Cutting an acyclic C₁₄H₁₆ hydrocarbon into fragments: lower bounds in the Hubbard model

The molecule is C₁₄H₁₆, with the SMILES C=CC(=C)C=C(C(=C)C=C)C(=C)C=C. Its 14 carbons, numbered in that order, have one π orbital each, and the 13 bonds are 1–2–3–4, 5–6–7–8, 9–10, 11–12, 13–14, 3–5, 6–11, 7–9 and 11–13. The Hamiltonian is H = −t Σ hᵢⱼ + U Σ nᵢ↑nᵢ↓, where hᵢⱼ = Σσ (c†ᵢσ cⱼσ + h.c.) hops along a bond. Here t = 1 and U = 12, so energies are in units of t.

We bound E₀, the lowest energy of this finite lattice model with 14 π electrons, using interacting pieces of at most six atoms.

Bounds are rounded outwards (lower ones down, upper ones up). Gaps and percentages come from the printed numbers.

From above, the best determinant found, which breaks spin symmetry with |n↑ − n↓| up to 0.99, gives −2.148 and a matrix-product state of bond dimension 200 gives E₀ ≤ −2.984, with a hopping energy of −5.82. For a lower bound, put xᵢ = nᵢ − 1 and qᵢ = xᵢ²/2. Since Σxᵢ = 0, the on-site terms equal 12Σqᵢ. If H is cut into pieces, E₀ is at least the sum of their lowest eigenvalues, each taken over all electron numbers N and spins S (Anderson's bound).

Start with the bonds. Each term is shared equally among those of the 13 pieces that contain it. Like pieces share a row.

piece | how many | N, S | energy ≥
−h₁₂ + 12q₁ + 6q₂ | 3 | 2, 0 | −0.42443
−h₂₃ + 6q₂ + 4q₃ | 5 | 2, 0 | −0.70157
−h₃₄ + 4q₃ + 12q₄ | 3 | 2, 0 | −0.47214
−h₆₇ + 4(q₆ + q₇) | 2 | 2, 0 | −0.82843

So E₀ ≥ −3×0.42443 − 5×0.70157 − 3×0.47214 − 2×0.82843 = −7.85442. The pieces' ground states disagree: ⟨q₇⟩ is 0.026 in {7, 8} but 0.073 in {6, 7} (the symmetry-averaged trial state has 0.023). Moving a little of a term to the piece where it contributes the higher energy raises the sum.

The next table tunes the shares, then adds a free-electron piece that spans the whole graph (its minimum is −Σ|one-electron levels|), and then lets overlapping pieces trade terms Sᵢ·Sⱼ, xᵢxⱼ and longer hops that cancel in the sum. A piece that lies inside a larger one is dropped.

pieces | how many | atoms in each | equal | tuned | free piece | trades | gap/hopping energy | seconds
bonds | 13 | 2 | −7.855 | −7.397 | −7.397 | −7.397 | 76% | 1.7
stars (an atom and its neighbours) | 8 | 3–4 | −4.289 | −3.250 | −3.250 | −3.209 | 3.9% | 3.9
connected triples | 16 | 3 | −4.906 | −3.914 | −3.914 | −3.852 | 15% | 5.5
connected sets of four | 22 | 4 | −4.648 | −3.242 | −3.242 | −3.146 | 2.8% | 19
bonds with all their neighbours | 7 | 5–6 | −3.968 | −3.083 | −3.083 | −3.053 | 1.2% | 18

For the bonds with all their neighbours, the three steps remove 90%, 0% and 3% of the equal shares' gap.

Here is a whole certificate on the bonds with all their neighbours, with the shares from the column “tuned” rounded. Copies are images under the symmetry (7↔11, 8↔12, 9↔13, 10↔14). A piece's slack is its mean in the symmetry-averaged trial state less its bound.

piece | copies | N, S | energy ≥ | slack
−h₁₂ − 0.79h₂₃ − 0.53h₃₄ − 0.33h₃₅ + 12q₁ + 11.84q₂ + 7.02q₃ + 5.88q₄ − 0.04q₅ | 1 | 5, 1/2 | −0.645 | 0.005
−0.21h₂₃ − 0.47h₃₄ − 0.52h₃₅ − 0.28h₅₆ + 0.16q₂ + 5q₃ + 6.12q₄ + 7.12q₅ − 0.09q₆ | 1 | 5, 1/2 | −0.344 | 0.019
−0.15h₃₅ − 0.38h₅₆ − 0.18(h₆₇ + h₆,₁₁) − 0.02q₃ + 4.14q₅ + 4.63q₆ + 0.16(q₇ + q₁₁) | 1 | 5, 1/2 | −0.203 | 0.031
−0.17h₅₆ − 0.25h₆₇ − 0.13h₆,₁₁ − 0.23h₇₈ − 0.09h₇₉ + 0.39q₅ + 3.77q₆ + 2.22q₇ + 3.24q₈ − 0.01q₉ + 0.04q₁₁ | 2 | 6, 0 | −0.195 | 0.018
−0.44h₆₇ − 0.77h₇₈ − 0.91h₇₉ − h₉,₁₀ − 0.04q₆ + 9.58q₇ + 8.76q₈ + 12.01q₉ + 12q₁₀ | 2 | 5, 1/2 | −0.752 | 0.006

So E₀ ≥ −0.645 − 0.344 − 0.203 − 2×0.195 − 2×0.752 = −3.086. The slacks of all copies add up to 0.103, which is this certificate's gap up to rounding, and 35% of that lies in the piece on {5, 6, 7, 8, 9, 11} and its image. The best entry in the table of all the cuts gives −3.053 ≤ E₀ ≤ −2.984.